Moment bounds for two spin-1 ions joined by two ligands at 80°

The cluster has eight orbitals and 12 electrons, with model parameters in eV:
- ions A and B: orbitals d₁ and d₂ at ε = −1.8; U = 4, J = 0.6
- ligands L and M: orbitals x and y at ε = −6; U = 4, J = 1.2
Each atom has Σ εᵢnᵢ + U Σ nᵢ↑nᵢ↓, plus Kanamori's (U − 5J/2)nᵢnⱼ − 2J Sᵢ·Sⱼ + J(c†ᵢ↑c†ᵢ↓cⱼ↓cⱼ↑ + h.c.) for each pair of its orbitals. The hopping −t Σσ (c†ᵢσ cⱼσ + h.c.) has t = 0.96 for A(d₁)–L(x) and A(d₁)–M(x); t = −0.96 for B(d₁)–L(x) and B(d₁)–M(x); t = 1.15 for A(d₁)–L(y), B(d₁)–L(y), A(d₁)–M(y) and B(d₁)–M(y).

E(S) is this finite model's lowest energy with total spin S, measured from −26.8 eV, the rounded minimum without hopping. Do high-degree operators on single atoms or bilinears between atoms give the better lower bound?

Bounds are rounded outwards (lower ones down, upper ones up). Gaps and percentages come from the printed numbers, and those marked ≤ are rounded up.

Writing n(s) for n electrons with spin s, the interacting atoms have these lowest energies at and near their fillings:
- A and B: 1(1/2) at −1.8; 2(0) at −0.2; 2(1) at −1.4; 3(1/2) at 3.6
- L and M: 2(0) at −9.2; 2(1) at −11.6; 3(1/2) at −12; 4(0) at −12

Without hopping, a lowest state has 2(1) on A, 4(0) on L, 4(0) on M and 2(1) on B, at −1.4 − 12 − 12 − 1.4. With it, numerical eigenvectors give E(0) ≤ −1.55514, E(1) ≤ −1.55233 and E(2) ≤ −1.54662. For certified lower bounds we minimize ⟨H⟩ over symmetric moments that make ⟨X†Y⟩ positive semidefinite for X and Y in one list for the whole cluster, in a state annihilated by Σnᵢ − 12, by the total Sᶻ − S and S⁺, and by operators that lead to an impossible sector. The list always has 1, c, c† and the bilinears within each atom.

One route adds the bilinears between atoms, which gives the D, Q and G conditions. The other makes each interacting atom's density matrix positive, and adds the spin-½ parts of its cubic operators c†cc and quintic ones c†c†ccc, with adjoints, in which just one orbital, a hopping one, appears an odd number of times. For example, with A's orbitals numbered in order, the commutator of c₁↑ with that atom's energy is −1.8c₁↑ + 4n₁↓c₁↑ + 2.2n₂↑c₁↑ + 2.8n₂↓c₁↑ − 0.6S⁻₂c₁↓ + 0.6c†₁↓c₂↓c₂↑. Spin dressing adds Sᶻc↑ + S⁻c↓, with an ion's spin and another atom's hopping electron.

constraints | moments for each S | seconds | E(0) ≥ | E(1) ≥ | E(2) ≥ | gap/|E(0)|
atomic density matrices | 111, 225, 225 | 0.4 | −2.009 | −1.951 | −1.5493 | 29%
those + cubic | 283, 569, 569 | 2.1 | −1.716 | −1.669 | −1.54664 | 10%
those + cubic + quintic | 679, 1361, 1361 | 14 | −1.693 | −1.658 | −1.54664 | 8.9%
DQG | 289, 696, 696 | 2.5 | −1.55560 | −1.55236 | −1.54663 | 0.030%
DQG + atomic density matrices | 299, 713, 713 | 6.3 | −1.55558 | −1.55236 | −1.54663 | 0.028%
both routes | 811, 1737, 1737 | 38 | −1.55545 | −1.55235 | −1.54663 | 0.020%
both + spin dressing | 998, 2137, 2137 | 96 | −1.55534 | −1.55235 | −1.54663 | 0.013%

For the singlet, which hopping takes down to −1.56 eV, DQG ends within 0.46 meV, while the atomic route leaves 137.86 meV. The trial states put the triplet 2.81 meV above the singlet, and the table proves at least 2.79 meV. These are some uncertified optimal moments for S = 0, each rounded on its own, where a hop is Σσ (c†c + h.c.).

mean of | first row | with cubic | DQG | last row | trial state, symmetrized
electrons in A(d₁) | 1.000 | 1.048 | 1.117 | 1.117 | 1.117
electrons in A(d₂) | 1.184 | 1.105 | 1.000 | 1.000 | 1.000
electrons in L(x) | 1.976 | 1.944 | 1.959 | 1.959 | 1.958
electrons in L(y) | 1.840 | 1.902 | 1.923 | 1.924 | 1.924
electrons in B(d₁) | 1.000 | 1.048 | 1.117 | 1.117 | 1.117
electrons in B(d₂) | 1.184 | 1.105 | 1.000 | 1.000 | 1.000
spin squared on A | 1.770 | 1.792 | 1.849 | 1.850 | 1.850
spin squared on B | 1.770 | 1.792 | 1.849 | 1.850 | 1.850
hop A(d₁)–L(x) | 0.123 | 0.303 | 0.252 | 0.255 | 0.256
hop A(d₁)–L(y) | 0.733 | 0.460 | 0.389 | 0.386 | 0.385
hop L(x)–B(d₁) | −0.123 | −0.303 | −0.252 | −0.255 | −0.256
hop L(y)–B(d₁) | 0.733 | 0.460 | 0.389 | 0.386 | 0.385
spin product of A and B | −1.624 | −1.678 | −1.768 | −1.768 | −1.768

Scaling every hopping changes the comparison as follows, leaving out S = 2 (within 1 meV throughout).

S | factor | E(S) ≤ | with cubic | gap | DQG | gap
0 | 0.25 | −0.11094 | −0.11188 | 0.85% | −0.11096 | ≤0.02%
0 | 0.5 | −0.43007 | −0.4437 | 3.2% | −0.43010 | ≤0.01%
0 | 2 | −7.1846 | −7.2702 | 1.2% | −7.1936 | 0.13%
0 | 4 | −22.5990 | −22.6436 | 0.20% | −22.6066 | 0.034%
1 | 0.25 | −0.11093 | −0.11163 | 0.63% | −0.11094 | ≤0.01%
1 | 0.5 | −0.42988 | −0.4397 | 2.3% | −0.42989 | ≤0.01%
1 | 2 | −6.0681 | −6.273 | 3.4% | −6.0714 | 0.054%
1 | 4 | −17.8821 | −18.027 | 0.81% | −17.8858 | 0.021%